The lowest energy per electron in the attractive Hubbard model on a branched chain with four sites per cell

Spin-½ electrons move on an infinite one-dimensional lattice with sites A, B, C and D in each cell. Each cell's bonds, with the far end's cell offset in brackets, are of four types:
  α: A–C
  β: A–D
  γ: B–D
  δ: D–D(1)
Coordination numbers are 2 for A, 1 for B and C, and 4 for D.

  H = −Σ_bonds t T_ij + Σ_sites U d_i,

with T_ij = Σ_σ (c†_iσ c_jσ + h.c.), n_i = n_i↑ + n_i↓ and d_i = n_i↑ n_i↓. Here t = 1 and U = −3. What is the least x = x_c for which H + xN ≥ 0 at every electron number N? Then −x_c is the infimum of the energy per electron.

Bounds are rounded outwards (lower ones down, upper ones up), and Lanczos's values of Δ up. Percentages come from the printed bounds.

A lower bound on x_c. A pair of energy Δ shows that x_c ≥ −Δ/2. At wave number k the one-electron levels solve ε⁴ + (2 cos k)ε³ − 3ε² − (2 cos k)ε + 1 = 0. Apply c†_A↑ c†_A↓ + c†_B↑ c†_B↓ + 4 c†_D↑ c†_D↓, summed over the cells R with phase exp(ikR) at k = 0, to the empty lattice. Lanczos's recursion from this state has the diagonal elements −3, 0, −177/9671, ≈−0.013055, ≈−0.015473 and squared couplings 115/9, 9671/1035, ≈7.8497, ≈6.9988. Numbers marked ≈ are rounded from exact fractions, which the later steps use. Two vectors give Δ = −1.5 − √(2.25 + 115/9) ≤ −5.3765, and further ones −5.9342, −6.0900 and −6.1346.
A larger basis has every configuration, up to translation, that H reaches in a few steps from a pair within one site. With 144 of them, the lowest Δ is about −6.160 at k = 0, −6.070 at π/6, −5.820 at π/3, −5.470 at π/2, −5.126 at 2π/3, −4.909 at 5π/6 and −4.844 at π. At k = 0 the proved bounds are:
steps | configurations | x_c is at least
1 | 12 | 2.6923
2 | 26 | 2.9715
3 | 50 | 3.0506
4 | 80 | 3.0721
6 | 144 | 3.0798
9 | 240 | 3.0804
12 | 336 | 3.0805
One electron at k = 0 has energy at most −2.7746, so x_c ≥ 2.7746, which is no better.

An upper bound. Spread the terms of one cell of H + xN over equivalent places in a cluster operator h, or in several (I, II, …). The whole is then a positive sum of symmetric copies of these, so if the empty state is lowest in each, it is an exact ground state. The table has the least x for which this was proved, with each type of term's total shared equally and with the shares optimized. In equal sharing, each of several clusters counts once for every symmetric copy that it has per cell. Sites are named by position, so B1 is site B of cell 1.
row | sites | bonds | equal weights | optimized | excess over 3.0805 | seconds
(a) | A0 C0; A0 D0; B0 D0; D0 D1 | 1α; 1β; 1γ; 1δ | 4.820 | 3.513 | 14% | <0.1
(b) | A0 B0 D0; A0 C0 D0; A0 D0 D1 | 1β 1γ; 1α 1β; 1β 1δ | 4.017 | 3.468 | 13% | 0.1
(c) | A0 C0 D0; B0 D0 D1 | 1α 1β; 1γ 1δ | 3.710 | 3.475 | 13% | <0.1
(d) | A0 B0 C0 D0; A0 B0 D0 D1 | 1α 1β 1γ; 1β 1γ 1δ | 3.807 | 3.433 | 11% | 0.1
(e) | A0 B0 C0 D0; A0 C0 D0 D1 | 1α 1β 1γ; 1α 1β 1δ | 3.600 | 3.465 | 12% | 0.2
(f) | A0 B0 C0 D0 D1 | 1α 1β 1γ 1δ | 3.552 | 3.430 | 11% | <0.1
(g) | A0 B0 C0 D0 A1 D1 | 1α 2β 1γ 1δ | 3.452 | 3.412 | 11% | 0.3
(h) | D0 A1 B1 C1 D1 D2 | 1α 1β 1γ 2δ | 3.928 | 3.281 | 6.5% | 0.2
(i) | A0 B0 C0 D0 A1 B1 D1 | 1α 2β 2γ 1δ | 3.397 | 3.395 | 10% | 1
(j) | B0 D0 A1 B1 C1 D1 D2 | 1α 1β 2γ 2δ | 3.726 | 3.270 | 6.2% | 1

Row (a), with sites numbered from 1 as listed, has bonds α 12 in I, β 12 in II, γ 12 in III and δ 12 in IV. At x = 3.52, take
  h on I = −T_12 + 0.037 d_1 − 3 d_2 + 0.288 n_1 + 3.52 n_2.
  h on II = −T_12 − 3.037 d_1 + 0.058 d_2 + 3.232 n_1 + 0.312 n_2.
  h on III = −T_12 − 3 d_1 + 0.036 d_2 + 3.52 n_1 + 0.286 n_2.
  h on IV = −T_12 − 3.094(d_1 + d_2)/2 + 2.922(n_1 + n_2)/2.
With 1, 2, … electrons the lowest levels are all positive: about 0.004, 0.008, 3.23, 4.65 on I; 0.002, 0.005, 2.82, 4.11 on II; 0.002, 0.003, 3.22, 4.65 on III; 0.46, 0.004, 1.84, 2.75 on IV. So x_c ≤ 3.52. The table's 3.513 has a separate certificate, not shown, with less rounded coefficients.

Row (b) has bonds β 13, γ 23 in I, α 12, β 13 in II and β 12, δ 23 in III. At x = 3.48, take
  h on I = −T_23 − 3 d_2 + 0.039 d_3 + 0.003 n_1 + 3.48 n_2 + 0.291 n_3.
  h on II = −T_12 + 0.039 d_1 − 3 d_2 + 0.292 n_1 + 3.48 n_2 + 0.002 n_3.
  h on III = −T_12 − T_23 − 3.039 d_1 − 3.066 d_2 + 0.027 d_3 + 3.185 n_1 + 2.49 n_2 + 0.697 n_3.
The levels are all positive: about 0.003, 0.006, 0.009, 0.01, 3.18, 4.59 on I; 0.002, 0.004, 0.008, 0.01, 3.18, 4.59 on II; 0.19, 0.008, 1.46, 2.56, 5.18, 6.67 on III. So x_c ≤ 3.48. The table's 3.468 has a separate certificate.

Row (d) has bonds α 13, β 14, γ 24 in I and β 13, γ 23, δ 34 in II. At x = 3.44, take
  h on I = −T_13 + 0.041 d_1 − 3 d_3 + 0.294 n_1 + 0.003 n_2 + 3.44 n_3 + 0.001 n_4.
  h on II = −T_13 − T_23 − T_34 − 3.041 d_1 − 3 d_2 − 3.028 d_3 + 0.028 d_4 + 3.146 n_1 + 3.437 n_2 + 2.726 n_3 + 0.713 n_4.
The levels are all positive: about 0.001, 0.002, 0.005, 0.008, 0.01, 0.01, 3.13, 4.52 on I; 0.19, 0.007, 1.40, 2.51, 4.89, 6.11, 9.14, 11.00 on II. So x_c ≤ 3.44. The table's 3.433 has a separate certificate.

Row (h) has bonds α 24, β 25, γ 35, δ 15 56. At x = 3.29, take
  h = −T_24 − T_25 − T_35 − (T_15 + T_56)/2 − 3 d_2 − 3 d_3 − 3 d_4 − 0.628(d_1 + d_6)/2 − 2.372 d_5 + 3.29 n_2 + 3.29 n_3 + 3.29 n_4 + 0.945(n_1 + n_6)/2 + 2.345 n_5.
The levels are all positive: about 0.15, 0.007, 0.39, 0.60, 1.64, 2.20, 4.21, 5.08, 7.82, 9.24, 12.42, 14.32. So x_c ≤ 3.29. The table's 3.281 has a separate certificate.

Row (j) is best, and equal weights reach only 3.397. Result: 3.0805 ≤ x_c ≤ 3.27. So no larger complex can lie more than 0.1895 per electron below the best of the trial states. The upper bound comes from row (j), by a separate certificate that is not shown.